A characteristic polynomial for the four-state quantum Potts model on an open chain of three sites

The bonds ⟨ij⟩ are 1–2, 2–3. Each site has one of four colours. A bond with equal colours has energy J, and each change of one site's colour has amplitude −h. Enclose the lowest eigenvalue E₀ for
  (a) J = 3; h = 1
  (b) J = −2; h = 3
  (c) J = −6; h = 1 on site 2 and 2 elsewhere

Bounds are rounded outwards (lower ones down, upper ones up). Percentages come from the rounded numbers as printed.

(a) No off-diagonal element is positive, so by Perron–Frobenius some ground state is nonnegative and has every symmetry. Up to the site permutation (1 3), and renaming the colours, the amplitudes (with their weights) are ψ₁ on AAA (4), ψ₂ on AAB (24), ψ₃ on ABA (12), ψ₄ on ABC (24). The weight w counts the configurations that share an amplitude. H is symmetric for the squared norm Σ wψ², and ⟨H⟩ = Σ wψ(Hψ)/Σ wψ². On the amplitudes, H acts as
  (Hψ)₁ = 6ψ₁ − 6ψ₂ − 3ψ₃
  (Hψ)₂ = −ψ₁ − ψ₃ − 4ψ₄
  (Hψ)₃ = −ψ₁ − 2ψ₂ − 2ψ₃ − 4ψ₄
  (Hψ)₄ = −4ψ₂ − 2ψ₃ − 3ψ₄
The sums of the principal minors, size by size, are 6 − 2 − 3 = 1; −6 − 15 − 18 − 2 − 16 − 2 = −59; −12 − 78 − 3 + 6 = −87; 36. So q(x) = det(x − H) = x⁴ − x³ − 59x² + 87x + 36.

Expand about a whole number just below the spectrum: q(−8 + u) = u⁴ − 33u³ + 349u² − 1209u + 172. The roots u are real because H is Hermitian, and positive because the signs alternate. With cₖ the coefficient of uᵏ, Σ 1/u = −c₁/c₀ and Σ 1/u² = (c₁² − 2c₀c₂)/c₀², and each sum exceeds the term of the lowest root. Σ 1/u = 1209/172 gives E₀ ≥ −7.8578 (Newton's step), and Σ 1/u² = (1209² − 2·172·349)/172² gives E₀ ≥ −8 + 172/√1341625 ≥ −7.8516. The quotient of the sums is a weighted mean of the roots, so E₀ ≤ −8 + 1209·172/1341625 ≤ −7.8450. The trial state ψ = (3, 4, 6, 6) has Hψ = (−24, −33, −47, −46) and ⟨H⟩ = (−288 − 3168 − 3384 − 6624)/(36 + 384 + 432 + 864) = −102/13 ≤ −7.8461.

Hence −7.8516 ≤ E₀ ≤ −7.8461, a gap of 0.070% of the trial energy's depth below the best unsymmetrized configuration (at 0). Numerically (uncertified) E₀ ≈ −7.85145, so the upper bound has 97% of the slack.

(b) Now
  (Hψ)₁ = −4ψ₁ − 18ψ₂ − 9ψ₃
  (Hψ)₂ = −3ψ₁ − 11ψ₂ − 3ψ₃ − 12ψ₄
  (Hψ)₃ = −3ψ₁ − 6ψ₂ − 6ψ₃ − 12ψ₄
  (Hψ)₄ = −12ψ₂ − 6ψ₃ − 9ψ₄
The minors add to −4 − 11 − 6 − 9 = −30; −10 − 3 + 36 + 48 − 45 − 18 = 8; 105 + 666 + 315 + 360 = 1446; −4113. So q(x) = x⁴ + 30x³ + 8x² − 1446x − 4113.

Now q(−29 + u) = u⁴ − 86u³ + 2444u² − 23776u + 20160. Σ 1/u = 743/630 gives E₀ ≥ −28.1521, and Σ 1/u² = (23776² − 2·20160·2444)/20160² gives E₀ ≥ −29 + 20160/√466756096 ≥ −28.0669. Their quotient gives E₀ ≤ −29 + 23776·20160/466756096 ≤ −27.9730. The trial state ψ = (8, 8, 7, 7) has Hψ = (−239, −217, −198, −201) and ⟨H⟩ = (−7648 − 41664 − 16632 − 33768)/(256 + 1536 + 588 + 1176) ≤ −28.0404.

Hence −28.0669 ≤ E₀ ≤ −28.0404, a gap of 0.11% of the trial energy's depth below the best unsymmetrized configuration (at −4). Numerically E₀ ≈ −28.0652, so the upper bound has 94% of the slack.

(c) Now
  (Hψ)₁ = −12ψ₁ − 12ψ₂ − 3ψ₃
  (Hψ)₂ = −2ψ₁ − 11ψ₂ − 2ψ₃ − 6ψ₄
  (Hψ)₃ = −ψ₁ − 4ψ₂ − 2ψ₃ − 8ψ₄
  (Hψ)₄ = −6ψ₂ − 4ψ₃ − 5ψ₄
The minors add to −12 − 11 − 2 − 5 = −30; 108 + 21 + 60 + 14 + 19 − 22 = 200; −135 − 108 + 279 + 162 = 198; −1809. So q(x) = x⁴ + 30x³ + 200x² − 198x − 1809.

Now q(−20 + u) = u⁴ − 50u³ + 800u² − 4198u + 2151. Σ 1/u = 4198/2151 gives E₀ ≥ −19.4877, and Σ 1/u² = (4198² − 2·2151·800)/2151² gives E₀ ≥ −20 + 2151/√14181604 ≥ −19.4289. Their quotient gives E₀ ≤ −20 + 4198·2151/14181604 ≤ −19.3632. The trial state ψ = (9, 5, 3, 3) has Hψ = (−177, −97, −59, −57) and ⟨H⟩ = (−6372 − 11640 − 2124 − 4104)/(324 + 600 + 108 + 216) = −505/26 ≤ −19.4230.

Hence −19.4289 ≤ E₀ ≤ −19.4230, a gap of 0.079% of the trial energy's depth below the best unsymmetrized configuration (at −12). Numerically E₀ ≈ −19.42733, so the upper bound has 73% of the slack.